Dicke model of 4 + 5 qubits with a diamagnetic term and a direct dipole coupling

Qubits with Pauli matrices X, Y, Z form groups of N = 4 and 5, and Σₛ sums over group s. They couple to an untruncated mode through q = a + a† and yₛ = ΣₛXᵢ/√Nₛ. In units of a's quantum,
H = a†a + 0.75Σ₁Zᵢ + Σ₂Zᵢ + 0.1q² + 0.6qy₁ + 0.2qy₂ + 0.1y₁y₂.
Enclose the ground energy E over all spin sectors, and ⟨q²⟩.

Bounds and percentage ranges are rounded outwards (lower ends down, upper ends up), and product states' energies are rounded up. Gaps and percentage errors come from the printed numbers.

With |A|² = A†A, a†a = |a − a†|²/4 + q²/4 − 1/2, so the commuting coordinates x = (q, y₁, y₂) have the potential xᵀKx/4, with K = [1.4, 1.2, 0.4; 1.2, 0, 0.2; 0.4, 0.2, 0]. The qubits' splittings are Δ = 1.5, 2. If each group were an oscillator (Holstein–Primakoff), the squared frequencies would be the eigenvalues of diag(1, 1.5, 2)(K + diag(0, 1.5, 2)), so z³ − 7.65z² + 15.15z − 3.648 = 0 and z ≈ 0.279, 2.99, 4.38. The unrounded roots estimate E as (Σ√z − 4.5)/2 − 8 ≈ −8.0750. A product state with ⟨X⟩ = 0, 0, and each mode in its best Gaussian state, gives E ≤ −7.9083. Ritz's method on 930 permutation-symmetric states about it gives E ≤ −8.0602, a gain of C ≈ 0.152.

From below, subtract |A|²/4 for one operator A on each mode and each qubit, as if the ground state were a Gaussian in x.
For a: A = (a − a†) + 1.01q + 0.51y₁ + 0.12y₂. Its commutator leaves (1.01 − 1)/2 = 0.005.
For a qubit of group 1: A = −icY + 1.28(X − y₁/√4) + (0.58q + 1.17y₁ + 0.05y₂)/√4. Its own X has the weight 1.28 + (1.17 − 1.28)/4 = 1.2525, so c = 1.5/1.2525 ≈ 1.1976 makes the commutator supply 0.75Z. In the sum over the group, Σ(X − y/√N)² = N − y² and its cross terms cancel, so the group costs 4(c² + 1.28²)/4 ≤ 3.0727.
For a qubit of group 2: A = −icY + 1.42(X − y₂/√5) + (0.18q + 0.06y₁ + 1.41y₂)/√5. Its own X has the weight 1.42 + (1.41 − 1.42)/5 = 1.418, so c = 2/1.418 ≈ 1.41044, and the cost is 5(c² + 1.42²)/4 ≤ 5.0072.
Let W's rows be the linear forms in x that end each A. What is left of K is
K + diag(0, 1.28², 1.42²) − WᵀW = [0.0111, −0.0045, −0.004; −0.0045, 0.0058, −0.0043; −0.004, −0.0043, 0.0114].
That is positive semidefinite, with the nonzero pivots 0.011, 0.0040, 0.0011, so E ≥ 0.005 − 3.0727 − 5.0072 = −8.0749.

With more digits, and with parts of W left out:
restriction | lower bound | gap/C | time
no x in the mode's A (adiabatic) | −8.503 | 2.9 | 20 ms
W diagonal | −8.790 | 4.8 | 20 ms
no q in the qubits' A | −8.237 | 1.2 | 20 ms
no y in the mode's A | −8.165 | 0.69 | 20 ms
no restriction | −8.0647 | 0.030 | 10 ms
The oscillator estimate is too low by 6.7% to 9.8% of C.

Re-optimized squares give H + 0.05q² ≥ −8.0039 and H − 0.05q² ≥ −8.138. Subtracting E ≤ −8.0602 and dividing shows 1.126 ≤ ⟨q²⟩ ≤ 1.556 in the ground state, where a's vacuum has 1.

With one thing changed, and C taken afresh in each row:
change | product state's ⟨X⟩ | its energy | oscillator estimate | E | gap/C
mode–qubit couplings × 0.25 | 0, 0 | −7.9083920 | −7.9187877 | [−7.9187623, −7.9187525] | 9.5e-4
× 0.5 | 0, 0 | −7.90839 | −7.94275 | [−7.94248, −7.94235] | 0.0038
× 0.75 | 0, 0 | −7.90839 | −7.98864 | [−7.98690, −7.98612] | 0.010
× 1.5 | 0.799, 0.227 | −8.307 | unstable | [−8.618, −8.489] | 0.71
× 2 | 0.951, 0.526 | −10.277 | unstable | [−10.521, −10.331] | 3.5
each N × 4 | 0, 0 | −31.9083 | −32.0750 | [−32.0721, −32.0702] | 0.012
each N × 20 | 0, 0 | −159.90839 | −160.07501 | [−160.07438, −160.07394] | 0.0027